The saturation field of a spin-(½, 1) Heisenberg strip with two sites, one triangle and one square per cell

Each cell n ∈ ℤ has spins aₙ and bₙ of lengths ½ and 1 (ħ = 1), and

H = H₀ − h Sᶻ_total, with H₀ = Σₙ [aₙ·bₙ + aₙ·bₙ₊₁ + bₙ·aₙ₊₁ + aₙ·aₙ₊₂].

Bracket h_sat, the least h at which the polarized state is a ground state.

Upper bounds are rounded up.

The polarized state has ⟨H₀⟩ = 3 × 1/2 + 1/4 = 1.75 per cell. A magnon (one spin lowered by a step) of momentum k costs an eigenvalue of h + T, where the Hermitian matrix T has

T_aa = −4 + cos 2k, T_bb = −1.5, T_ab = √2 (0.5 + cos k).

With u = cos k, det(h + T) = h² + 2u²h − 6.5h − 5u² − 2u + 7. This is h(h − 4.5) at k = 0 and h² − 4.5h + 4 at k = π. Over all k, the largest root in h occurs at k ≈ 0.440π. Below it a magnon lowers the energy, so h_sat ≥ h₁ = (15 + √33)/4 ≈ 5.18614.

For each spin let ν = s − Sᶻ and β = S⁺/√(2s). Then, summing the quadratic form over sites, H = const + β†(h + T)β + V, with

V = Σₙ [ν(aₙ)ν(bₙ) + ν(aₙ)ν(bₙ₊₁) + ν(bₙ)ν(aₙ₊₁) + ν(aₙ)ν(aₙ₊₂) + (h − 1.5) ν(bₙ)(ν(bₙ) − 1)/2].

Every part is nonnegative at h₁, so h_sat = h₁ exactly.

For comparison, H is the sum of the translates of

K = (1/2) (a₁·b₁ + a₂·b₂ + b₁·a₂ + b₂·a₃) + a₁·b₂ + a₁·a₃ − h[(1/3) (aᶻ₁ + aᶻ₂ + aᶻ₃) + (1/2) (bᶻ₁ + bᶻ₂)],

whose polarized state lies below all its states with 1, 2, 3 and 4 magnons beyond h ≈ 7.113, 5.238, 3.536 and 2.273 respectively (no larger number needs more than the highest of these), so h_sat ≤ 7.113. Adding to K the best terms that cancel between translates gives 5.18615.

With coupling g on aₙ·aₙ₊₂, the cluster a₁…b₃ confirms each h₁ as h_sat to 0.00001:

g | h₁ | reached at
−1 | 4.5 | k = 0
0.25 | 4.5 | k = 0
0.5 | 4.5 | k = 0
1.5 | (49 + √601)/12 ≈ 6.1263 | k ≈ 0.473π
2 | (9 + 3√3)/2 ≈ 7.0981 | k ≈ 0.484π
3 | (65 + √1921)/12 ≈ 9.0691 | k ≈ 0.493π